A particle in a polyiamond of 31 triangles

·· ·· ·· ·· ▼A ▲B ▼C ·· ·· ·· ··
·· ·· ▲D ▼E ▲F ▼G ▲H ▼I ▲J ▼K ▲L
▼M ▲N ▼O ▲P ▼Q ▲R ▼S ▲T ▼U ▲V ··
·· ▼W ▲X ▼Y ▲Z ▼a ▲b ▼c ▲d ▼e ··

These equilateral triangles of side 1 are joined along their common edges. Bound the lowest eigenvalue λ₁ of the continuum −∇² with hard walls. Where is the particle?

Bounds are rounded outwards (lower ones down, upper ones up), and the tabulated levels μ are rounded down. Gaps come from the printed bounds.

The area is 31√3/4, so Faber–Krahn gives λ₁ ≥ 1.353. Along the three lattice directions, chord lengths ℓ are at most (5, 4, 4) in G; (5, 4, 3) in F, H, P, Q, S, T, Y and c; (5, 3, 3) in D, E, I, J, O, R, U, Z, a and b. Each chord costs at least π²/ℓ², |∇ψ|² is 2/3 of the three squared derivatives' sum, and no triangle, listed or not, has a smaller Σ1/ℓ² than the first, so λ₁ ≥ (2π²/3)(1/25 + 1/16 + 1/16) ≥ 1.085.

Crouzeix–Raviart functions are linear on each triangle and match only at edge midpoints. Their lowest level μ obeys μu = 16u − 4s, where s sums u over the other edges of an edge's two triangles. By Collatz–Wielandt, the largest s/u for any positive u on the 37 inner edges bounds μ from below:

edge | u | s | s/u ≤
AB | 19 | 19 + 48 = 67 | 3.527
BC | 19 | 19 + 48 = 67 | 3.527
BG | 48 | 19 + 19 + 66 + 67 = 171 | 3.563
DE | 22 | 30 + 46 = 76 | 3.455
DO | 30 | 22 + 32 + 53 = 107 | 3.567
EF | 46 | 22 + 66 + 76 = 164 | 3.566
FG | 66 | 48 + 46 + 76 + 67 = 237 | 3.591
FQ | 76 | 46 + 66 + 75 + 86 = 273 | 3.593
GH | 67 | 48 + 66 + 49 + 78 = 241 | 3.598
HI | 49 | 67 + 78 + 31 = 176 | 3.592
HS | 78 | 67 + 49 + 87 + 77 = 280 | 3.590
IJ | 31 | 49 + 22 + 39 = 110 | 3.549
JK | 22 | 31 + 39 + 7 = 77 | 3.500
JU | 39 | 31 + 22 + 56 + 30 = 139 | 3.565
KL | 7 | 22 | 3.143
MN | 14 | 32 + 17 = 49 | 3.500
NO | 32 | 30 + 14 + 17 + 53 = 114 | 3.563
NW | 17 | 14 + 32 + 13 = 59 | 3.471
OP | 53 | 30 + 32 + 75 + 53 = 190 | 3.585
PQ | 75 | 76 + 53 + 53 + 86 = 268 | 3.574
PY | 53 | 53 + 75 + 28 + 34 = 190 | 3.585
QR | 86 | 76 + 75 + 87 + 71 = 309 | 3.594
RS | 87 | 78 + 86 + 71 + 77 = 312 | 3.587
Ra | 71 | 86 + 87 + 41 + 41 = 255 | 3.592
ST | 77 | 78 + 87 + 56 + 55 = 276 | 3.585
TU | 56 | 39 + 77 + 55 + 30 = 201 | 3.590
Tc | 55 | 77 + 56 + 35 + 29 = 197 | 3.582
UV | 30 | 39 + 56 + 12 = 107 | 3.567
Ve | 12 | 30 + 12 = 42 | 3.500
WX | 13 | 17 + 28 = 45 | 3.462
XY | 28 | 53 + 13 + 34 = 100 | 3.572
YZ | 34 | 53 + 28 + 41 = 122 | 3.589
Za | 41 | 71 + 34 + 41 = 146 | 3.561
ab | 41 | 71 + 41 + 35 = 147 | 3.586
bc | 35 | 55 + 41 + 29 = 125 | 3.572
cd | 29 | 55 + 35 + 12 = 102 | 3.518
de | 12 | 12 + 29 = 41 | 3.417

So μ ≥ 16 − 4×241/67 = 108/67, from GH. Liu's bound 1/λ₁ ≤ 1/μ + (0.1893h)² allows for what such functions miss on triangles of side h. With h = 1 it gives λ₁ ≥ 1.523. From above, take a continuous piecewise linear ψ with these values on the lattice with h = 1/2, where dots lie on the wall:

                 ·   ·   ·   ·   ·
                   ·   1   1   ·
             ·   ·   ·   4   ·   ·   ·   ·   ·
           ·   5   8  10  10   8   5   2   0   ·
 ·   ·   ·   6  11  15  16  15  12   7   ·   ·   ·
   ·   2   6  11  15  18  18  16  11   5   ·
     ·   3   8  12  15  16  15  12   8   3   ·
       ·   3   6   8   9   9   8   6   3   ·
         ·   ·   ·   ·   ·   ·   ·   ·   ·

With Σψ² = 4412 and Σψψ′ = 11666 over neighbouring pairs, λ₁ ≤ 32(13236 − 11666)/(13236 + 11666) ≤ 2.018. On finer meshes, the same two methods give:

h | edges | μ | lower | upper | gap/upper | time
1/2 | 167 | 1.806 | 1.777 | 2.008 | 12% | 9 ms
1/4 | 706 | 1.8558 | 1.848 | 1.931 | 4.3% | 20 ms
1/8 | 2900 | 1.875 | 1.873 | 1.905 | 1.7% | 40 ms
1/16 | 11752 | 1.8829 | 1.882 | 1.895 | 0.69% | 0.5 s (also bounding λ₂ to λ₅)

Given λ₂ ≥ 3.49 from the last mesh, Lehmann–Goerisch with 2349 quartic functions narrows this to 1.888437 ≤ λ₁ ≤ 1.888496.

From the largest down, the probabilities in the best trial state, and in brackets those of the Crouzeix–Raviart eigenvector at h = 1 (both uncertified), are R 13.2% (11.9%), S 12.0% (11.6%), Q 11.7% (11.0%), T 7.6% (7.0%), P 7.3% (6.5%), H 6.5% (7.7%), F 6.2% (7.2%), a 5.9% (4.9%), G 4.1% (6.5%), c 3.5% (2.9%), Y 3.4% (2.7%), U 3.1% (3.1%) and the other 19 together 15.5% (17.0%).